Quantum Max Cut on a graph with 8 vertices and 16 edges

On 8 qubits, hᵢⱼ = (1 − SWAPᵢⱼ)/2 projects on a singlet. Bound the top eigenvalue λ of Σ hᵢⱼ over the 16 edges 1–2, 1–6, 1–8, 2–3, 2–4, 3–4, 3–5, 3–7, 4–5, 4–7, 5–6, 5–7, 5–8, 6–7, 6–8, 7–8.

Bounds are rounded outwards (lower ones down, upper ones up). Percentages come from the printed bounds, and the share of λ that the matching achieves is rounded down.

Any state's score bounds λ from below. A maximum cut, {1,2,5,7} | {3,4,6,8}, misses 1–2, 3–4, 5–7, 6–8, and scores 12/2 as a product state. Singlets on the matching 1–2, 3–7, 4–5, 6–8 leave 1/4 on the other edges, and score 4 + 12/4 = 7.

From above, a star of d edges has Σh ≤ (d+1)/2, so the positive parts of 2⟨h⟩ − 1 form a fractional matching. Its dual, yᵢ + yⱼ ≥ 1 with y = 1/2 on every vertex, gives λ ≤ (16 + 4)/2 = 10.

Squares of Hermitian operators are nonnegative, and expand by h² = h and {hᵢⱼ, hᵢₖ} = (hᵢⱼ + hᵢₖ − hⱼₖ)/2. Images are under the 16 symmetries generated by (6 8), (5 7), (3 4) and (1 2)(3 6)(4 8).
  (7 − 3h₁₂ − 4(h₁₆ + h₁₈))² = 49 − 21h₁₂ − 26(h₁₆ + h₁₈) − 6(h₂₆ + h₂₈) − 8h₆₈, weight 23, 2 images
  (5 − 2(h₃₅ + h₄₅ + h₅₆ + h₅₈) − 3h₅₇)² = 25 − 7(h₃₅ + h₄₅ + h₅₆ + h₅₈) − 9h₅₇ − 2(h₃₄ + h₃₆ + h₃₈ + h₄₆ + h₄₈ + h₆₈) − 3(h₃₇ + h₄₇ + h₆₇ + h₇₈), weight 67, 2 images
  (7 − 4h₁₆ − 3(h₅₆ + h₆₇) − 5h₆₈)² = 49 − 18h₁₆ − 15(h₅₆ + h₆₇) − 20h₆₈ − 6(h₁₅ + h₁₇) − 10h₁₈ − 4.5h₅₇ − 7.5(h₅₈ + h₇₈), weight 13, 4 images
The weighted sum is ≥ 0, with constant 2×23×49 + 2×67×25 + 4×13×49 = 8152. Dropping non-edges, each coefficient of −h should reach 963:
  1–2: 2×23×21 = 966
  1–6, 1–8, 2–3, 2–4: 23×26 + 13×18 + 13×10 = 962, short by 1 each
  3–4, 6–8: 23×8 + 2×67×2 + 2×13×20 = 972
  8 edges like 3–5: 67×7 + 67×3 + 13×15 + 13×7.5 = 962.5, short by 0.5 each
  5–7: 2×67×9 + 4×13×4.5 = 1440
Since h ≤ 1, λ ≤ (8152 + 8)/963 < 8.4736.

Diagonalization certifies 7.95719 ≤ λ ≤ 7.95720. Measured from the lower end, the stars are 26% off and these squares 6.5%. At level k of a hierarchy, a semidefinite program finds the best sum of squares of degree-k polynomials in Paulis or swaps:
  Pauli level 1 (8 moments): λ ≤ 10.1439, 27% off
  swap level 1 (41 moments): λ ≤ 7.9703, 0.16% off
  Pauli level 2 (41 moments): λ ≤ 7.95797, 0.0098% off
  swap level 1 plus products of two edges (87 moments, 0.2 s): λ ≤ 7.95720, <0.001% off

Uncertified ⟨h⟩ at swap level 1 (in brackets, the top eigenstate), for one edge of each symmetry class: 0.25 (0.20) on 1–2, 0.73 (0.74) on 1–6, 0.04 (0.00) on 3–4, 0.59 (0.60) on 3–5, 0.0001 (0.00) on 5–7.

Total spin 4 scores 0. For each lower total spin S, the top eigenvalue, and its bound from swap level 1 with ⟨hS²⟩ = S(S+1)⟨h⟩ imposed:
  S = 3, irrep [7,1], dimension 8 − 1 = 7: x/2 ≈ 3.281, where x² − 9x + 16 = 0; bound 3.281
  S = 2, irrep [6,2], dimension 28 − 8 = 20: x/2 ≈ 5.601, where x³ − 24x² + 183x − 444 = 0; bound 5.677
  S = 1, irrep [5,3], dimension 56 − 28 = 28: 7.166; bound 7.273
  S = 0, irrep [4,4], dimension 70 − 56 = 14: x/2 ≈ 7.957, where x³ − 33x² + 336x − 1020 = 0; bound 7.969
Only S = 0 has a bound reaching λ.

By the printed squares alone, the matching achieves 7/8.4736 ≥ 82.6% of λ.